Frustrating spins 5/2 on a triangular bipyramid

All 5 sites have spin s = 5/2. H = Σ J Sᵢ·Sⱼ over 9 bonds:
J = 2 on 1–2, 2–3
J = 1 on 1–4, 1–5, 3–4, 3–5
J = x on 1–3, 2–4, 2–5
As x rises from 0, bound the first point x* at which the ground state's total spin changes.

Bounds are rounded outwards (lower ones down, upper ones up), and the intercepts and slopes of the states' lines are rounded up. Percentages come from the printed bounds.

Write H = A + xB. For x ≤ 0, Lieb–Mattis applies to the sublattices {1,3} and {2,4,5}, of spins 2×5/2 = 5 and 3×5/2 = 15/2, so S = 5/2. Let E be the lowest energy with S = 5/2, and F that of the other 12 sectors. Certified diagonalization (<0.1 s) gives, at x = 0:
S | multiplets | energy ≥ | slope ⟨B⟩ ≤
1/2 | 45 | −47.359 | 13.696
3/2 | 84 | −52.127 | 16.120
5/2 | 111 | −56.941 | 18.571
7/2 | 120 | −52.639 | 18.324
9/2 | 115 | −47.075 | 18.015
11/2 | 100 | −40.219 | 17.660
The 7 sectors left out have energy ≥ −32.027.

Split B into solvable pieces, with S(…) summing spins:
  S₂·S(4,5) ≥ −(5/2)×(5 + 1) = −15
  S₁·S₃ ≥ −(5/2)×(5/2 + 1) = −8.75
So B ≥ −15 − 8.75 = −23.75. By Weyl, F ≥ −52.639 − 23.75x while E's state at x = 0 gives E ≤ −56.94 + 18.571x, so x* ≥ 4.301/42.321 ≥ 0.101.

E and F are concave, so they lie above their chords and below their states' lines ⟨A⟩ + x⟨B⟩. The spin holds while one of E's lines is under F's chords, and has changed once one of F's lines is under E's chords.
x = 2: E ≥ −47.501 with line 0.001 − 23.749x, and F ≥ −46.501 (S = 3/2) with line −0.999 − 22.749x.
  −56.94 + 18.571x minus F's chord is −4.301 at 0 and 26.703 at 2, so x* ≥ 2×4.301/31.004 ≥ 0.27.
x = 1: E ≥ −38.751 with line −55.714 + 16.965x, and F ≥ −37.751 (S = 3/2) with line −47.666 + 9.917x.
  [0, 1] is safe: at worst, at 1, −38.749 < −37.751.
  −55.714 + 16.965x minus F's chord is −0.998 at 1 and 24.717 at 2, so x* ≥ 1 + 1×0.998/25.715 ≥ 1.03.
x = 1.5: E ≥ −35.626 with line 0.001 − 23.749x, and F ≥ −35.126 (S = 3/2) with line −0.999 − 22.749x.
  −55.714 + 16.965x minus F's chord is −0.998 at 1 and 4.8595 at 1.5, so x* ≥ 1 + 0.5×0.998/5.8575 ≥ 1.08.
x = 1.2: E ≥ −35.618 with line −51.996 + 13.65x, and F ≥ −35.861 (S = 3/2) with line −46.48 + 8.851x.
  −51.996 + 13.65x minus F's chord is −0.595 at 1 and 0.245 at 1.2, so x* ≥ 1 + 0.2×0.595/0.84 ≥ 1.141.
  −46.48 + 8.851x minus E's chord is 1.122 at 1 and −0.2408 at 1.2, so x* ≤ 1 + 0.2×1.122/1.3628 ≤ 1.165.
x = 1.15: E ≥ −36.3329 with line −53.4918 + 14.9209x, and F ≥ −36.3116 (S = 3/2) with line −46.8859 + 9.1952x.
  [1, 1.15] is safe: at worst, at 1.15, −36.332 < −36.312.
  −53.4918 + 14.9209x minus F's chord is −0.021165 at 1.15 and 0.27428 at 1.2, so x* ≥ 1.15 + 0.05×0.021165/0.295445 ≥ 1.1535.
  −46.8859 + 9.1952x minus E's chord is 0.02148 at 1.15 and −0.23366 at 1.2, so x* ≤ 1.15 + 0.05×0.02148/0.25514 ≤ 1.1543.

So 1.1535 ≤ x* ≤ 1.1543. The width is 0.069% of the lower end, and Weyl's bound reached 8.8% of that end. To first order in x, S = 3/2 would cross at (−52.127 + 56.941)/(18.571 − 16.12) ≈ 1.96. Classical spins start to cant near 1.00. Further diagonalization finds a ground state with S = 3/2 at x = 1.16; S = 5/2 at x = 1.5, 2, 3, 5 and 10.